Necessary and sufficient conditions for the tail 1/r⁶ with interior 2/r − 1 to bind

In the continuum in three dimensions, H = −∇² − g v(r) (ħ = 1, mass ½), with v(r) = 2/r − 1 for r < 1 and v(r) = 1/r⁶ beyond. For angular momenta ℓ = 0, 1, 3, 4, 5, 7 and 10, bound the coupling at which the first bound state appears.

Bounds and their coefficients are rounded outwards (lower bounds down, sufficient couplings up). The table of lower bounds and the errors come from the printed numbers.

With t = ln r and λ = ℓ + ½, a sector binds exactly when some w(t), which stands for √r times the radial function, has ∫(w′² + λ²w²) dt < g∫q w² dt, where q = r²v. Hölder's inequality and the sharp Sobolev inequality on the line then require g^p I(p) ≥ C(2λ)^(2p−1), with I(p) = ∫q^p dt and C = p^p Γ(p)²/((p − 1)^(p−1) Γ(2p)) (Glaser–Martin–Grosse–Thirring). p = 1 is Bargmann's condition.

I(1) = ∫₀¹ [2 − r] dr + ∫₁^∞ dr/r⁵ = 2 − 1/2 + 1/4 = 7/4 = 1.75, so g ≥ 8λ/7
I(5/4) ≈ 1.47402, so g ≥ 1.8904λ^(6/5)
I(3/2) ≈ 1.28540, so g ≥ 2.1601λ^(4/3)
I(2) = ∫₀¹ [4r − 4r² + r³] dr + ∫₁^∞ dr/r⁹ = 2 − 4/3 + 1/4 + 1/8 = 25/24 ≈ 1.04167, so g ≥ 2.2627λ^(3/2)
I(3) = ∫₀¹ [8r² − 12r³ + 6r⁴ − r⁵] dr + ∫₁^∞ dr/r¹³ = 8/3 − 3 + 6/5 − 1/6 + 1/12 = 47/60 ≈ 0.783333, so g ≥ 2.0947λ^(5/3)
I(4) = ∫₀¹ [16r³ − 32r⁴ + 24r⁵ − 8r⁶ + r⁷] dr + ∫₁^∞ dr/r¹⁷ = 4 − 32/5 + 4 − 8/7 + 1/8 + 1/16 = 361/560 ≈ 0.644643, so g ≥ 1.9149λ^(7/4)
I(6) = ∫₀¹ [64r⁵ − 192r⁶ + 240r⁷ − 160r⁸ + 60r⁹ − 12r¹⁰ + r¹¹] dr + ∫₁^∞ dr/r²⁵ = 32/3 − 192/7 + 30 − 160/9 + 6 − 12/11 + 1/12 + 1/24 = 2741/5544 ≈ 0.494408, so g ≥ 1.6778λ^(11/6)
p → ∞ is Hardy's bound. q peaks at r = 1, and q ≤ 1 gives g ≥ λ².

The resulting lower bounds on g are:
ℓ | p = 1 | 5/4 | 3/2 | 2 | 3 | 4 | 6 | ∞
0 | 0.571 | 0.822 | 0.857 | 0.799 | 0.659 | 0.569 | 0.470 | 0.250
1 | 1.71 | 3.07 | 3.70 | 4.15 | 4.11 | 3.89 | 3.52 | 2.25
3 | 4.00 | 8.50 | 11.4 | 14.8 | 16.90 | 17.15 | 16.68 | 12.2
4 | 5.14 | 11.4 | 16.0 | 21.5 | 25.6 | 26.62 | 26.44 | 20.2
5 | 6.28 | 14.6 | 20.9 | 29.1 | 35.8 | 37.8 | 38.20 | 30.2
7 | 8.57 | 21.2 | 31.7 | 46.4 | 60.1 | 65.0 | 67.4 | 56.2
10 | 12.0 | 31.7 | 49.6 | 76.9 | 105 | 117 | 125.0 | 110

As v never rises, the s wave also needs √g ∫√v dr ≥ π/2 (Calogero–Cohn), and ∫√v dr ≈ 3.07080 gives g ≥ 0.261.

Any trial w gives a sufficient coupling, the left side's integral over the right's. Calogero's has a kink at r = R, and the Sobolev optimizers are smooth.
ℓ = 0: √min(r/R, R/r) with R = 0.61 gives 1/0.97311, or 1.028. √sech(ln(r/0.53)) gives (3π/8)/1.33406, or 0.8831.
ℓ = 1: min(r/R, R/r)^(3/2) with R = 0.71 gives 3/0.51121, or 5.87. sech(3 ln(r/0.64)/2) gives 4/0.914875, or 4.373.
ℓ = 3: min(r/R, R/r)^(7/2) with R = 0.81 gives 7/0.25867, or 27.1. sech³(7 ln(r/0.69)/6) gives (64/5)/0.725111, or 17.66.
ℓ = 4: min(r/R, R/r)^(9/2) with R = 0.82 gives 9/0.20675, or 43.6. sech³(3 ln(r/0.73)/2) gives (576/35)/0.600265, or 27.42.
ℓ = 5: min(r/R, R/r)^(11/2) with R = 0.85 gives 11/0.17209, or 64.0. sech⁵(11 ln(r/0.72)/10) gives (512/21)/0.620266, or 39.31.
ℓ = 7: min(r/R, R/r)^(15/2) with R = 0.86 gives 15/0.12857, or 116.7. sech⁵(3 ln(r/0.77)/2) gives (2560/77)/0.482449, or 68.92.
ℓ = 10: min(r/R, R/r)^(21/2) with R = 0.91 gives 21/0.093122, or 226. sech⁸(21 ln(r/0.78)/16) gives (688128/12155)/0.439541, or 128.80.

A validated node count gives the true thresholds, and relative errors are measured from the middle of its interval. The table has them for the better upper bound and for the best finite p above. Its last columns share out the latter's loss, unless that is negligible, between the two inequalities, in the true state (uncertified).
ℓ | between | upper bound's error | p | its error | Hölder's share | Sobolev's
0 | 0.87871 and 0.87872 | 0.50% | 3/2 | 2.5% | 84% | 16%
1 | 4.3193 and 4.3194 | 1.2% | 2 | 3.9% | 75% | 25%
3 | 17.529 and 17.530 | 0.74% | 4 | 2.2% | 78% | 22%
4 | 27.229 and 27.230 | 0.70% | 4 | 2.2% | 75% | 25%
5 | 38.972 and 38.973 | 0.87% | 6 | 2.0% | 75% | 25%
7 | 68.558 and 68.559 | 0.53% | 6 | 1.7% | 75% | 25%
10 | 128.122 and 128.123 | 0.53% | 6 | 2.4% | 69% | 31%